Weighted cluster bounds for the ionic Hubbard model on the ladder with decorated rungs at n = 1

Spin-½ electrons move on an infinite one-dimensional lattice with sites A, B, C, D, E and F in each cell. Each cell's bonds, with the far end's cell offset in brackets, are of three types:
  α (legs): A–D, C–F, D–A(1), F–C(1), with t = 1
  β (rungs): A–B, B–C, with t = 1.5
  γ (rungs): D–E, E–F, with t = 1.5
Coordination numbers are 3 for A, C, D and F, and 2 for B and E.

  H = −Σ_bonds t T_ij + Σ_sites [(U/2) q_i² + ε q_i],

with T_ij = Σ_σ (c†_iσ c_jσ + h.c.) and q_i = n_i − 1. Here U = 16; ε = −1 on A, C and E; ε = 1 on B, D and F. There is n = 1 electron per site, and e is the ground-state energy per site. How well do clusters of 2 to 8 sites, and stars, bound e from below?

Bounds are rounded outwards (lower ones down, upper ones up), and levels are rounded down unless marked “about”. Unless stated otherwise, gaps and percentages come from the printed numbers.

Single bonds. Sharing each site's terms equally among its bonds writes H as a sum of two-site operators h.
  α, 4 per cell (1 = A, 2 = D): h = −T_12 + (8/3)(q_1² + q_2²) − (1/3) q_1 + (1/3) q_2. With N = 0 to 4 electrons the lowest levels are 16/3, 8/3 − (1/3)√10 ≥ 1.6125, −0.6742, 8/3 − (1/3)√10 ≥ 1.6125 and 16/3.
  β, 2 per cell (1 = A, 2 = B): h = −1.5 T_12 + (8/3) q_1² + 4 q_2² − (1/3) q_1 + 0.5 q_2. The levels are 6.5, 3.25 − 0.25√37 ≥ 1.7293, −1.1627, 41/12 − (1/12)√493 ≥ 1.5663 and 41/6.
  γ, 2 per cell (1 = D, 2 = E): h = −1.5 T_12 + (8/3) q_1² + 4 q_2² + (1/3) q_1 − 0.5 q_2. The levels are 41/6, 41/12 − (1/12)√493 ≥ 1.5663, −1.1627, 3.25 − 0.25√37 ≥ 1.7293 and 6.5.
The minima add, so e ≥ [4 × (−0.6742) + 2 × (−1.1627) + 2 × (−1.1627)]/6 = −1.2246.

Stars. Give each site its own terms and half of each of its bonds. Its neighbours then enter through a single orbital 2, with hopping ½√(Σt²).
  A and C: Σt² = 2 × 1² + 1.5², so h = −√1.0625 T_12 + 8 q_1² − q_1, with lowest level −0.5067 at N = 2.
  B: Σt² = 2 × 1.5², so h = −√1.125 T_12 + 8 q_1² + q_1, with lowest level −0.5347 at N = 2.
  D and F: Σt² = 2 × 1² + 1.5², so h = −√1.0625 T_12 + 8 q_1² + q_1, with lowest level −0.5067 at N = 2.
  E: Σt² = 2 × 1.5², so h = −√1.125 T_12 + 8 q_1² − q_1, with lowest level −0.5347 at N = 2.
So e ≥ [2 × (−0.5067) − 0.5347 + 2 × (−0.5067) − 0.5347]/6 ≥ −0.5161.

Upper bounds come from trial states. Uncorrelated sites, filled at random so as to minimize just the on-site terms, have energy 0. A Hartree–Fock state (local spins up to 0.48, hardly any net spin) gives e ≤ −0.2720. Matrix-product states of bond dimension 16, 40 and 100 give e ≤ −0.3507, −0.3563 and −0.3569. A gap is the distance from a lower bound to −0.3569, relative to the energy 0.3569 gained over the uncorrelated sites.

Anderson's clusters. Averaging a ground state over the lattice's symmetries keeps its energy and gives equivalent terms equal means. The equivalent sites are A ~ C and D ~ F. So if a cluster operator h has the same total coefficient, for each type of term, as one cell of H − μ Σ q_i, then 6e = ⟨h⟩, which is at least the lowest level λ of h over all sectors of particle number and Sᶻ. Each bound has its own best μ, and a cluster's means refer to a mixture of the lowest states of h with the right density. Several clusters (I, II, …) may share h, and then their λ add. In equal sharing, each of them counts once for every symmetric copy that it has per cell. The table gives the lower bound on e when each total is shared equally, and when the shares are optimized. Sites are named by position, so B1 is site B of cell 1.
row | sites | shape | bonds | largest sector | equal weights | optimized | gap | seconds
(a) | A0 B0 D0; D0 E0 F0 | path; path | 1α 1β; 2γ | 9 | −0.6704 | −0.6687 | 87% | 0.1
(b) | A0 B0 D0 E0 | path | 1α 1β 1γ | 36 | −0.6135 | −0.6135 | 72% | <0.1
(c) | A0 B0 C0 D0 E0 | path | 1α 2β 1γ | 100 | −0.6217 | −0.5418 | 52% | 0.1
(d) | A0 B0 D0 E0 A1 | tree | 2α 1β 1γ | 100 | −0.6465 | −0.5538 | 55% | 0.2
(e) | A0 B0 C0 D0 E0 F0 | 6-ring | 2α 2β 2γ | 400 | −0.5004 | −0.5004 | 40% | 0.1
(f) | A0 D0 E0 A1 B1 D1 | tree | 3α 1β 1γ | 400 | −0.7376 | −0.5321 | 49% | 0.5
(g) | A0 B0 C0 D0 E0 F0 A1 | 6-ring, one dangling site | 3α 2β 2γ | 1225 | −0.4529 | −0.4075 | 14% | 2
(h) | A0 D0 E0 F0 A1 B1 D1 | tree | 3α 1β 2γ | 1225 | −0.6228 | −0.4483 | 26% | 2
(i) | A0 B0 C0 D0 E0 F0 A1 C1 | 6-ring, two dangling sites | 4α 2β 2γ | 4900 | −0.4361 | −0.3978 | 11% | 9
With equal weights (c), (d), (f) and (h) each lose to some smaller cluster. Optimized, (g) with 7 sites beats every equal-weight row.

Number the sites as listed, from 1. Row (a) has bonds α 13, β 12 in I and γ 12 23 in II. Its optimized weights, at μ = −2.89, round to
  h on I = −4 T_13 − 3 T_12 + 16 q_1² + 8 q_2² + 11.25 q_3² + 3.78 q_1 + 3.89 q_2 + 4 q_3.
  h on II = −3(T_12 + T_23)/2 + 4.75(q_1² + q_3²)/2 + 8 q_2² + 3.78(q_1 + q_3)/2 + 1.89 q_2.
With 0, 1, 2, … electrons the lowest levels are about 23.58, 8.50, 0.50, −2.770, 8.28, 24.18, 46.92 on I; 7.08, 0.26, −1.243, −1.242, 2.54, 7.82, 18.42 on II. The proved minima give e ≥ [−2.7698 − 1.2426]/6 ≥ −0.6688. A separate certificate, not shown, has less rounded coefficients, and its own minima over all particle numbers give −0.6687.

Row (c) has bonds α 14, β 12 23, γ 45. Its optimized weights, at μ = 0.75, round to
  h = −4 T_14 − 2.16 T_12 − 0.84 T_23 − 3 T_45 + 16.06 q_1² − 0.06 q_3² + 8 q_2² + 16 q_4² + 8 q_5² − 3.5 q_1 + 0.25 q_2 + 0.5 q_4 − 1.75 q_5.
The levels are about 52.50, 30.06, 13.81, 4.57, −3.248, −3.251, −3.248, 2.77, 10.67, 23.91, 43.50. The proved minimum gives e ≥ −3.2506/6 ≥ −0.5418.

Row (f) has bonds α 12 24 46, β 45, γ 23. Its optimized weights, at μ = 0, round to
  h = −0.96 T_12 − 2.07 T_24 − 0.97 T_46 − 3 T_45 − 3 T_23 − 0.01 q_1² + 16.01 q_4² + 8 q_5² + 15.99 q_2² + 0.01 q_6² + 8 q_3² − 2 q_4 + q_5 + 1.99 q_2 + 0.01 q_6 − q_3.
The levels are about 48.00, 28.33, 13.14, 4.37, −3.182, −3.194, −3.192, −3.187, −3.162, 4.39, 13.16, 28.36, 48.00. The proved minimum gives e ≥ −3.1936/6 ≥ −0.5323. A separate certificate with less rounded coefficients gives −0.5321.

Row (g) has bonds α 14 36 47, β 12 23, γ 45 56. In its certificate, at μ = 0.64, h is the sum over rows of the coefficient times the average of the operators.
operators | equal share | mean at equal shares (uncertified) | optimized coefficient, rounded
T_ij on α bonds, total −4:
  T_14 | 1/3 | 0.45 | −2.33
  T_36 | 1/3 | 0.50 | −0.34
  T_47 | 1/3 | 0.53 | −1.33
T_ij on β bonds, total −3:
  T_12 | 1/2 | 0.62 | −1.85
  T_23 | 1/2 | 0.59 | −1.15
T_ij on γ bonds, total −3:
  T_45 | 1/2 | 0.44 | −2.22
  T_56 | 1/2 | 0.55 | −0.78
q_i² on A and C, total 16:
  q_1² | 1/3 | 0.06 | 12.01
  q_3² | 1/3 | 0.06 | 3.72
  q_7² | 1/3 | 0.03 | 0.27
q_i² on D and F, total 16:
  q_4² | 1/2 | 0.07 | 15.7
  q_6² | 1/2 | 0.05 | 0.3
q_i on A and C, total −3.28:
  q_1 | 1/3 | 0.0002 | −2.06
  q_3 | 1/3 | 0.00005 | −0.91
  q_7 | 1/3 | −0.0002 | −0.31
q_i on D and F, total 0.72:
  q_4 | 1/2 | −0.005 | 1.05
  q_6 | 1/2 | −0.01 | −0.33
The terms that leave no choice add 8 q_2² + 8 q_5² + 0.36 q_2 − 1.64 q_5.
The levels are about 51.84, 34.54, 20.78, 11.48, 3.49, −1.00, −1.81, −2.445, −2.434, −2.30, 0.50, 7.01, 14.85, 26.18, 44.16. The proved minimum gives e ≥ −2.4452/6 ≥ −0.4076. A separate certificate with less rounded coefficients gives −0.4075. Equal weights let ⟨T_56⟩ exceed ⟨T_45⟩ by 0.11, and the optimum brings both to about 0.54.

Reweighting (g) gains 0.0454, or 47% of its gap at equal weights. By the unrounded bounds of separate runs, reweighting only q_i² gives 28% of that gain, only T_ij gives 3% and only q_i gives under 1%. Reweighting all but q_i² gives 3%, all but T_ij gives 30% and all but q_i gives 92%.

The gap 0.0506 of (g) splits among the terms of H by the difference of their uncertified means:
term | coefficient per site | mean in the bound | in the best trial state | part of the gap
T_ij on α bonds | −2/3 | 0.4073 | 0.2557 | 0.1011
T_ij on γ bonds | −0.5 | 0.5360 | 0.5251 | 0.0055
q_i² on A and C | 8/3 | 0.0428 | 0.0408 | −0.0053
q_i² on B | 4/3 | 0.0498 | 0.0490 | −0.0011
q_i² on D and F | 8/3 | 0.0579 | 0.0408 | −0.0456
q_i² on E | 4/3 | 0.0532 | 0.0490 | −0.0056
Five smaller terms, not listed, make up 0.0015. These approximate parts add up to 0.0505.

Result: −0.3978 ≤ e ≤ −0.3569, a gap of 11%. The lower bound comes from row (i), by a separate certificate that is not shown. The best mean-field energy found, −0.2720, is too high by 0.0849 to 0.1258.